Is there a gap in a qubit chain with the moves 0010 ↔ 0100 and 1001 ↔ 1110?

Each site of an infinite chain has the states |0⟩, |1⟩, and H = Σhᵢ, where hᵢ acts on 4 consecutive sites as P₁ + P₂ + (1/2)P₃, with orthogonal projectors on
P₁: |0010⟩ − 3|0100⟩
P₂: |1001⟩ − 3|1110⟩
P₃: the span of |0101⟩, |0111⟩, |1000⟩
Bound Δ, the infimum of the positive spectrum over all finite defects and domain walls between zero-energy states.

All bounds are rounded outwards (lower ones down, upper ones up). The percentage width comes from the printed bounds, as does the percentage after “at least”, which is rounded down.

Up to period 3, the repeating patterns on which no term acts are 0, 1 and 011.

Upper bounds. H maps a finite defect in such patterns only to other shapes and positions of it, and any positive level among these is at least Δ (z is the Bloch phase per step, tried at ±1). A search of hundreds of defects for low levels gave these examples:
- …000 1 000… only hops, in steps of 1. On it 10H = 15 − 3z − 3z⁻¹. At z = 1 this is 9/10.
- …000 111… cannot move. On it H = 1/2.
- …000 110 011011… and …000 11110 101101… form a closed class, which stays in place. On it 10H = [[1,−3], [−3,19]]. Here the lowest level is (10 − 3√10)/10 ≤ 0.0513168.

On 5 sites, h₁+h₂ splits the strings on which it acts into connected classes:
00010 00100 01000: [[1,−3,0], [−3,10,−3], [0,−3,14]]/10, characteristic polynomial 200x³ − 500x² + 292x − 1, eigenvalues 0.00344, 0.921, 1.58
00101 01001 01110: [[6,−3,0], [−3,10,−3], [0,−3,14]]/10, characteristic polynomial (x − 1)(50x² − 100x + 33), eigenvalues (10 − √34)/10, 1, (10 + √34)/10
00111 (and 8 more with this spectrum): 1/2
10010 10100 11100: [[2,−3,−3], [−3,9,0], [−3,0,9]]/10, eigenvalues 0, 9/10, 11/10
10011 11101 (and 1 more with this spectrum): [[1,−3], [−3,9]]/10, eigenvalues 0, 1

On 7 sites, h₁+h₂+h₃+h₄ has these lowest classes:
0000010 0000100 0001000 0010000 0100000: [[1,−3,0,0,0], [−3,10,−3,0,0], [0,−3,15,−3,0], [0,0,−3,15,−3], [0,0,0,−3,14]]/10, characteristic polynomial 2500x⁵ − 13750x⁴ + 27575x³ − 23900x² + 7584x − 27, eigenvalues 0.00360, 0.890, 1.13, 1.54, …
0011001 0011110 (and 3 more with this spectrum): [[1,−3], [−3,14]]/10, characteristic polynomial 20x² − 30x + 1, eigenvalues (15 − √205)/20, (15 + √205)/20
0110010 0110100 0111100: [[2,−3,−3], [−3,9,0], [−3,0,14]]/10, characteristic polynomial 200x³ − 500x² + 308x − 9, eigenvalues 0.0307, 0.989, 1.48
1001010 1001100 1010010 1010100 1011100 1110010 1110100 1111100: [[7,0,−3,0,0,−3,0,0], [0,1,0,0,0,0,−3,0], [−3,0,11,−3,−3,0,0,0], [0,0,−3,14,0,0,0,0], [0,0,−3,0,14,0,0,0], [−3,0,0,0,0,11,−3,−3], [0,−3,0,0,0,−3,18,0], [0,0,0,0,0,−3,0,9]]/10, eigenvalues 0.0451, 0.365, 0.704, 0.964, …
1001011 1010011 1011101 1110011 1111101 (and 1 more with this spectrum): [[7,−3,0,−3,0], [−3,10,−3,0,0], [0,−3,14,0,0], [−3,0,0,10,−3], [0,0,0,−3,9]]/10, characteristic polynomial (x − 1)(5000x⁴ − 20000x³ + 27550x² − 15025x + 2673), eigenvalues 0.353, 0.704, 1, 1.35, …

Lower bounds. Let εₘ be the least nonzero level of m consecutive terms with open ends. Terms more than 3 apart commute, so their products are ≥ 0, and ‖h‖ ≤ 1. Squaring the block and adding its translates, as Knabe did, then gives Δ ≥ (mεₘ − 3²)/(m − 3), which no length below makes positive. More flexibly, a semidefinite program makes Σᵢⱼhᵢhⱼ/(m − |i − j|) − γΣhᵢ/m + Y⊗1 − 1⊗Y ≥ 0 on the block, where Y acts on the excited states of m − 1 terms, within each class of strings that they connect. Over all translates Y cancels and only distant products are missing, so H² ≥ γH and Δ ≥ γ.
m | largest matrix | εₘ ≥ | in the class of | unknowns in Y | γ | seconds
4 | 8 | 0.00360 | 0000010 | 89 | fails (≈ −0.28) | 0.05
5 | 14 | 0.00360 | 00000010 | 276 | fails (≈ −0.23) | 0.09
6 | 26 | 0.00360 | 000000010 | 834 | 0.0513166 | 0.7
7 | 49 | 0.00360 | 0000000010 | – | not run | 0.09
8 | 82 | 0.00360 | 00000000010 | – | not run | 0.2
9 | 176 | 0.00360 | 000000000010 | – | not run | 0.3

What mattered at m = 6. Each version of that inequality is limited by a worst block state (uncertified), whose products at distance 0, 1, … add up to about the best γ, in units of its energy. With Y = 0 it has 14, 27, ≈0, 20, 39, ≈0% of its energy on successive terms (averaged over degenerate states), whereas Y forces equal shares.
version | % of its energy in the leading parts of h | products by distance | γ
Y = 0 | P₃: 59, P₂: 41 | 0.704, ≈0, ≈0, −1.319, ≈0, ≈0 | none
no products beyond distance 3 | P₃: 63, P₂: 37 | 0.686, ≈0, −0.459, −0.459 | none
full | P₂: 50, P₃: 50 | 0.7500, ≈0, −0.4743, −0.4743, ≈0, 0.2500 | 0.0513166

So 0.0513166 ≤ Δ ≤ 0.0513168, a width of under 0.001% of the upper bound. The level ε₉ ≤ 0.00361, with ≈0, ≈0, ≈0, ≈0, ≈0, <1, 2, 38, 60% of its energy on successive terms, lies at least 92% below Δ: the ends put it inside the bulk gap.